Confining the equilibrium size of ¹Σu⁺ in two electrons on four charges 2/3 (line)

Two electrons move in the continuum around fixed point charges: X(1), X(2), X(3) and X(4) lie on a line in that order, with spacing R. In atomic units Ĥ = h₁ + h₂ + 1/r₁₂ + C/R, with h = −∇²/2 − (2/3)/r_X(1) − (2/3)/r_X(2) − (2/3)/r_X(3) − (2/3)/r_X(4). Here C/R is the centres' exact repulsion, so C is 3·(4/9)/1 + 2·(4/9)/2 + (4/9)/3 ≈ 1.926. The point group is D∞h, of whose rotations about the z axis only multiples of 45° are used to sort the states. E(R) is the lowest level in ¹Σu⁺ (transforming like z). Where is its minimum, with the shape held fixed?

Bounds are rounded outwards (lower ones down, upper ones up), C is rounded down in the bound for small R, and each chord's constant term comes from its rounded slope. Gaps and percentages come from the printed numbers, and the gaps are rounded up.

At each size, h is replaced by certified lower bounds on its levels, and 1/r₁₂ by the smaller (Q r₁₂ Q)⁻¹ on a set Q of orbital pairs. That is Bazley's lower bound on E, and it also gives a ρ below the next level. A normalized ψ of K correlated Gaussians gives the upper bound λ, with residual r = (Ĥ − λ)ψ. For a shift c that makes Ĥ + c positive, (Ĥ − E)(Ĥ − ρ)/(Ĥ + c) ≥ 0. This weighted form of Temple's inequality puts E within the gap μ(ρ + c)/(ρ − λ) of λ, for a certified μ ≥ ⟨r|(Ĥ + c)⁻¹|r⟩, rounded up far enough to cover the rounding of λ. An uncertified scan with a small basis locates the well and guides the choice of sizes. At R = 3.12, where ρ = −0.383 and c = 1.813:

K | λ | weighted gap
8 | −0.538 | 0.0158·1.43/0.155 ≤ 0.146
16 | −0.5450 | 0.00474·1.43/0.1620 ≤ 0.0419
32 | −0.54683 | 0.000873·1.43/0.16383 ≤ 0.00763
64 | −0.547152 | 0.000104·1.43/0.164152 ≤ 0.000906
128 | −0.5471888 | 9.84×10⁻⁶·1.43/0.1641888 ≤ 0.0000858
256 | −0.54719213 | 9.22×10⁻⁷·1.43/0.16419213 ≤ 0.00000803

The well's lowest upper bound is U = −0.54719213, at R = 3.12. Other sizes, each with its own c, can do with fewer Gaussians where they lie well above that:

R | Bazley | ρ | K | λ | weighted gap | best lower bound L | seconds
1 | −0.1214 | 0.145 | 8 | −0.093 | 0.0215·3.12/0.238 ≤ 0.282 | −0.1214 | 26
2.1 | −0.5282 | −0.283 | 64 | −0.517690 | 9.84×10⁻⁵·1.73/0.234690 ≤ 0.000726 | −0.518416 | 27
2.7 | −0.5502 | −0.348 | 128 | −0.5441424 | 8.97×10⁻⁶·1.529/0.1961424 ≤ 0.0000700 | −0.5442124 | 42
2.95 | −0.5515 | −0.370 | 256 | −0.54677982 | 9.91×10⁻⁷·1.468/0.17677982 ≤ 0.00000823 | −0.54678805 | 98
3.05 | −0.5515 | −0.378 | 256 | −0.54712833 | 9.71×10⁻⁷·1.441/0.16912833 ≤ 0.00000828 | −0.54713661 | 100
3.085 | −0.5519 | −0.381 | 256 | −0.54717709 | 1.08×10⁻⁶·1.445/0.16617709 ≤ 0.00000940 | −0.54718649 | 100
3.12 | −0.5511 | −0.383 | 256 | −0.54719213 | 9.22×10⁻⁷·1.43/0.16419213 ≤ 0.00000803 | −0.54720016 | 100
3.15 | −0.5509 | −0.385 | 256 | −0.54717980 | 9.71×10⁻⁷·1.434/0.16217980 ≤ 0.00000859 | −0.54718839 | 97
3.18 | −0.5509 | −0.387 | 256 | −0.54714576 | 8.72×10⁻⁷·1.438/0.16014576 ≤ 0.00000783 | −0.54715359 | 98
3.26 | −0.5510 | −0.394 | 256 | −0.54695809 | 9.55×10⁻⁷·1.406/0.15295809 ≤ 0.00000878 | −0.54696687 | 100
3.45 | −0.5495 | −0.404 | 128 | −0.5460492 | 9.04×10⁻⁶·1.388/0.1420492 ≤ 0.0000884 | −0.5461376 | 37
3.9 | −0.5446 | −0.422 | 128 | −0.5423255 | 8.95×10⁻⁶·1.355/0.1203255 ≤ 0.0001008 | −0.5424263 | 39
5 | −0.5317 | −0.440 | 32 | −0.53031 | 0.000575·1.325/0.09031 ≤ 0.00844 | −0.5317 | 21
7.5 | −0.5075 | −0.446 | 8 | −0.5043 | 0.00322·1.388/0.0583 ≤ 0.0767 | −0.5075 | 19
13 | −0.4817 | −0.445 | 8 | −0.4787 | 0.00284·1.497/0.0337 ≤ 0.1262 | −0.4817 | 32

Scaling lengths by R turns R²Ĥ into a kinetic energy plus R times a fixed potential, so R²E is concave and lies above its chords. Between sizes a and b, R²(E − U) is therefore at least its own chord less |U|(R − a)(b − R). Give each size with L > U the reach w = R√((L − U)/|U|), rounded down. By Cauchy–Schwarz, E stays above U between two sizes whose reaches add up to more than the step between them:

R | L − U | w | w + next w, against the step
1 | 0.42579213 | 0.882 | 1.363 > 1.1
2.1 | 0.02877613 | 0.481 | 0.68 > 0.6
2.7 | 0.00297973 | 0.199 | 0.2791 > 0.25
2.95 | 0.00040408 | 0.0801 | 0.1108 > 0.1
3.05 | 0.00005552 | 0.0307 | 0.0406 > 0.035
3.085 | 0.00000564 | 0.0099 | —
3.12 | −0.00000803 | no reach | —
3.15 | 0.00000374 | 0.00823 | 0.03483 > 0.03
3.18 | 0.00003854 | 0.0266 | 0.0927 > 0.08
3.26 | 0.00022526 | 0.0661 | 0.2171 > 0.19
3.45 | 0.00105453 | 0.151 | 0.514 > 0.45
3.9 | 0.00476583 | 0.363 | 1.204 > 1.1
5 | 0.01549213 | 0.841 | 2.851 > 2.5
7.5 | 0.03969213 | 2.01 | 6.5 > 5.5
13 | 0.06549213 | 4.49 | —

For small R, uniting the centres and dropping the electrons' repulsion (1s², charge 8/3) gives E ≥ −64/9 + 1.9259/R, which is at least 2.51 up to R = 0.2. Its reach there is 0.472, and 1.354 > 0.8 joins it to R = 1. Over R ≤ 13, then, E is lowest between R = 3.085 and 3.15 (±1.0%), which proves a local minimum. The chords there, rounded down to R²E ≥ 5.27850851 − 3.39909415R and 5.36573725 − 3.42705208R, keep E above −0.5472115 and −0.5472075, so that minimum is in [−0.5472115, −0.54719213]. Reaching R = 13 from there costs at least 0.06549213. The minimum is between 0.10274768 and 0.1027671 below separated centres with one 1s electron on a charge 2/3 and one 1s electron on another charge 2/3 (−2/9 − 2/9 = −4/9), a depth known to ±0.0094%. Other ways of breaking up, or of changing shape, may lie lower. Bazley's bounds alone first exceed U at R = 2.1 and 3.9, going outwards.